⁵⁶Ni in the f7/2–p3/2–f5/2–p1/2 shell model with a Gaussian force, spin 1

⁵⁶Ni is modelled as eight protons outside an inert ⁴⁸Ca core, in the finite basis of the orbits 0f7/2, 1p3/2, 0f5/2 and 1p1/2 at ε = 0, 3.5, 4.7 and 6 MeV. They interact only through the force v exp(−r₁₂²/(0.6 b)²), for oscillator orbitals of length b, with v = −48 MeV in spin singlets and 24 MeV in triplets. Bound E, the lowest of the 880 levels with spin I = 1.

Bounds are rounded outwards (lower ones down, upper ones up). Gaps come from the printed numbers, and each set of other percentages is rounded to sum to 100%, counting any unlisted rest.

Some diagonal elements of the interaction V, in MeV:
f7/2–f7/2, J = 0, 2, 4, 6: −1.25, −0.25, −0.12, −0.06
f7/2–p3/2, J = 2…5: −0.49, 0.07, −0.15, 0.13
f7/2–f5/2, J = 1…6: 0.37, 0.15, 0.14, −0.16, 0.08, −0.77
p3/2–p3/2, J = 0, 2: −0.98, −0.16
p3/2–f5/2, J = 1…4: 0.21, 0.02, 0.05, −0.29
f5/2–f5/2, J = 0, 2, 4: −0.84, −0.18, −0.06
Between J = 0 pairs in f7/2, p3/2, f5/2, p1/2, V ≈ [−1.25, −0.50, −1.40, −0.39; −0.50, −0.98, −0.47, −0.81; −1.40, −0.47, −0.84, −0.29; −0.39, −0.81, −0.29, −0.41].

Average over all determinants of (f7/2)⁸. Pair counts times means of the unrounded V are 28·(−0.154) for f7/2–f7/2. With Σε = 0, this centroid, taken without regard to spin, is −4.31.

H is the sum over 28 pairs of V + (ε₁ + ε₂)/7, whose lowest eigenvalues are at least −2.365 (J = 0), −0.934 (J = 2), −0.510 (J = 4) and −0.423 (J = 6). So E ≥ 28·(−2.365) ≥ −66.22. By Yang's bound one pair state holds at most 8·14/(2·20) = 14/5 pairs, so filling the multiplets gives E ≥ (14/5)·(−2.365) + 14·(−0.934) + (56/5)·(−0.510) ≥ −25.41.

Minimizing ⟨H⟩ over two-body density matrices that obey necessary conditions gives a lower bound. Coupled to good angular momentum, the matrix has 94 entries, with ⟨I²⟩ = 2 (which fixes the spin only on average). D, Q and G require ⟨O†O⟩ ≥ 0 for O = aa, a†a† and a†a, and T1 and T2 require ⟨O†O + OO†⟩ ≥ 0 for a†a†a† and a†a†a, in blocks labelled by the rank of O. Where a row's optimum clearly violates a block not yet imposed, one is named.
conditions | blocks, largest size | E ≥ | gap | violated eigenvalue | time
D | 7, 8 | −38.36 | 1330% | G(1): −2.8 | 20 ms
DQ | 14, 8 | −38.18 | 1324% | G(1): −2.7 | 40 ms
DG | 15, 13 | −4.95 | 205% | Q(0): −0.032 | 0.1 s
DQG | 22, 13 | −4.89 | 203% | T2(7/2): −0.011 | 90 ms
+T1 | 31, 28 | −4.80 | 200% | T2(5/2): −0.0046 | 0.4 s
+T2 | 41, 89 | −4.73 | 198% | – | 3 s
From above, diagonalization (11,675 states, 5 s) gives 1.15. So −4.73 ≤ E ≤ 1.15 MeV, with the lower bound from the +T2 row, whose own certificate isn't printed. Gaps to that upper bound are shares of 2.97 MeV, the depth of V's lowest eigenvalue.

In the trial state, the DQG certificate's squares make up its gap of 6.04 MeV (G 74%, D 25%, Q 1%). Of its 8 G blocks, these matter most. Listed, from unrounded values, are the lowest eigenvalue at the DQ optimum, the MeV lost if the block is dropped, its squares' value in the trial state, and the main transitions in its leading square.
block | eigenvalue | loss | value | transitions
(1) | −2.75 | 2.8 | 3.70 | 80% f5/2→f7/2, 6% f7/2→f7/2
(3) | −1.87 | 0.29 | 0.57 | 50% f7/2→f7/2, 18% f5/2→f5/2, 14% p3/2→f7/2
(2) | −1.61 | 0.14 | 0.13 | 63% f5/2→f7/2, 22% p3/2→f7/2, 5% p3/2→f5/2
(4) | −1.36 | 0.038 | 0.03 | 83% f5/2→f7/2, 14% p1/2→f7/2

The orbits' occupations (uncertified), and the number of pairs in the fullest J = 0 state:
optimum | f7/2 | p3/2 | f5/2 | p1/2 | pairs
DQ | 4.00 | 1.12 | 2.46 | 0.42 | 15.23
DQG | 7.82 | 0.05 | 0.12 | 0.01 | 1.07
+T1 | 7.83 | 0.05 | 0.11 | 0.01 | 1.06
+T2 | 7.84 | 0.04 | 0.11 | 0.01 | 1.05
diagonalization | 6.89 | 0.03 | 1.08 | 0.01 | 0.77

With ⟨H⟩ ≤ 1.15 added, the last rung proves that the lowest state has, on average, 5.41 to 7.97 nucleons in f7/2, 0.00 to 2.17 in p3/2, 0.00 to 2.08 in f5/2 and 0.00 to 1.13 in p1/2.